Frustrating spins 1/2 and 3/2 on a butterfly with four outer sites

Sites 1, 2 have spin s = 1/2; sites 3…8 have spin s = 3/2. H = Σ J Sᵢ·Sⱼ over 13 bonds:
J = 4 on 1–5, 1–6, 2–7, 2–8
J = 1 on 1–3, 1–4, 2–3, 2–4
J = x on 1–2, 3–5, 3–7, 4–6, 4–8
As x rises from 0, bound the first point x* at which the ground state's total spin changes.

Bounds are rounded outwards (lower ones down, upper ones up), and the intercepts and slopes of the states' lines are rounded up. Percentages come from the printed bounds.

Write H = A + xB. For x ≤ 0, Lieb–Mattis applies to the sublattices {1,2} and {3…8}, of spins 2×1/2 = 1 and 6×3/2 = 9, so S = 8. Let E be the lowest energy with S = 8, and F that of the other 10 sectors. Certified diagonalization (0.2 s) gives, at x = 0:
S | multiplets | energy ≥ | slope ⟨B⟩ ≤
4 | 376 | −16.808 | 1.946
5 | 259 | −17.237 | 3.714
6 | 149 | −17.650 | 5.471
7 | 70 | −18.052 | 7.222
8 | 26 | −18.442 | 8.969
9 | 7 | −1.811 | 9.209
10 | 1 | 14.999 | 9.251
The 4 sectors left out have energy ≥ −16.477.

Split B into solvable pieces, with S(…) summing spins:
  S₃·S(5,7) ≥ −(3/2)×(3 + 1) = −6; likewise S₄·S(6,8)
  S₁·S₂ ≥ −(1/2)×(1/2 + 1) = −0.75
So B ≥ −2×6 − 0.75 = −12.75. By Weyl, F ≥ −18.052 − 12.75x while E's state at x = 0 gives E ≤ −18.441 + 8.969x, so x* ≥ 0.389/21.719 ≥ 0.0179.

E and F are concave, so they lie above their chords and below their states' lines ⟨A⟩ + x⟨B⟩. The spin holds while one of E's lines is under F's chords, and has changed once one of F's lines is under E's chords. A coarse scan first finds the spin changed at x = 0.5, so start there.
x = 0.5: E ≥ −13.97 with line −18.428 + 8.918x, and F ≥ −19.012 (S = 2) with line −13.386 − 11.249x.
  −18.441 + 8.969x minus F's chord is −0.389 at 0 and 5.0555 at 0.5, so x* ≥ 0.5×0.389/5.4445 ≥ 0.035.
  S = 7's line from x = 0, −18.051 + 7.222x, minus E's chord is 0.391 at 0 and −0.47 at 0.5, so x* ≤ 0.5×0.391/0.861 ≤ 0.23.
x = 0.1: E ≥ −17.546 with line −18.441 + 8.96x, and F ≥ −17.33 (S = 7) with line −18.05 + 7.207x.
  [0, 0.1] is safe: at worst, at 0.1, −17.545 < −17.330.
  −18.441 + 8.96x minus F's chord is −0.215 at 0.1 and 5.051 at 0.5, so x* ≥ 0.1 + 0.4×0.215/5.266 ≥ 0.11.
x = 0.3: E ≥ −15.756 with line −18.437 + 8.94x, and F ≥ −16.781 (S = 2) with line −13.494 − 10.953x.
  −18.441 + 8.96x minus F's chord is −0.215 at 0.1 and 1.028 at 0.3, so x* ≥ 0.1 + 0.2×0.215/1.243 ≥ 0.134.
  −18.05 + 7.207x minus E's chord is 0.2167 at 0.1 and −0.1319 at 0.3, so x* ≤ 0.1 + 0.2×0.2167/0.3486 ≤ 0.225.
x = 0.2: E ≥ −16.651 with line −18.44 + 8.95x, and F ≥ −16.61 (S = 7) with line −18.047 + 7.191x.
  [0.1, 0.2] is safe: at worst, at 0.2, −16.650 < −16.610.
  −18.44 + 8.95x minus F's chord is −0.04 at 0.2 and 1.026 at 0.3, so x* ≥ 0.2 + 0.1×0.04/1.066 ≥ 0.203.
  −18.047 + 7.191x minus E's chord is 0.0422 at 0.2 and −0.1337 at 0.3, so x* ≤ 0.2 + 0.1×0.0422/0.1759 ≤ 0.224.
x = 0.23: E ≥ −16.3816 with line −18.4393 + 8.947x, and F ≥ −16.4073 (S = 5) with line −17.1529 + 3.2422x.
  −18.44 + 8.95x minus F's chord is −0.04 at 0.2 and 0.0258 at 0.23, so x* ≥ 0.2 + 0.03×0.04/0.0658 ≥ 0.2182.
  −18.047 + 7.191x minus E's chord is 0.0422 at 0.2 and −0.01147 at 0.23, so x* ≤ 0.2 + 0.03×0.0422/0.05367 ≤ 0.2236.
x = 0.22: E ≥ −16.4711 with line −18.4396 + 8.948x, and F ≥ −16.466 (S = 7) with line −18.0472 + 7.1875x.
  [0.2, 0.22] is safe: at worst, at 0.22, −16.471 < −16.466.
  −18.4396 + 8.948x minus F's chord is −0.00504 at 0.22 and 0.02574 at 0.23, so x* ≥ 0.22 + 0.01×0.00504/0.03078 ≥ 0.2216.
  −18.0472 + 7.1875x minus E's chord is 0.00515 at 0.22 and −0.012475 at 0.23, so x* ≤ 0.22 + 0.01×0.00515/0.017625 ≤ 0.2230.
x = 0.2236: E ≥ −16.4389 with line −18.4395 + 8.9476x, and F ≥ −16.4402 (S = 7) with line −18.047 + 7.1869x.
  −18.4396 + 8.948x minus F's chord is −0.00504 at 0.22 and 0.0013728 at 0.2236, so x* ≥ 0.22 + 0.0036×0.00504/0.0064128 ≥ 0.2228.

So 0.2228 ≤ x* ≤ 0.2230. The width is 0.090% of the lower end, and Weyl's bound reached 8.0% of that end. To first order in x, S = 7 would cross at (−18.052 + 18.442)/(8.969 − 7.222) ≈ 0.223. Classical spins start to cant near 0.249. Further diagonalization finds a ground state with S = 7 at x = 0.224; S = 2 at x = 0.5, 1, 1.5, 2, 3, 5 and 10.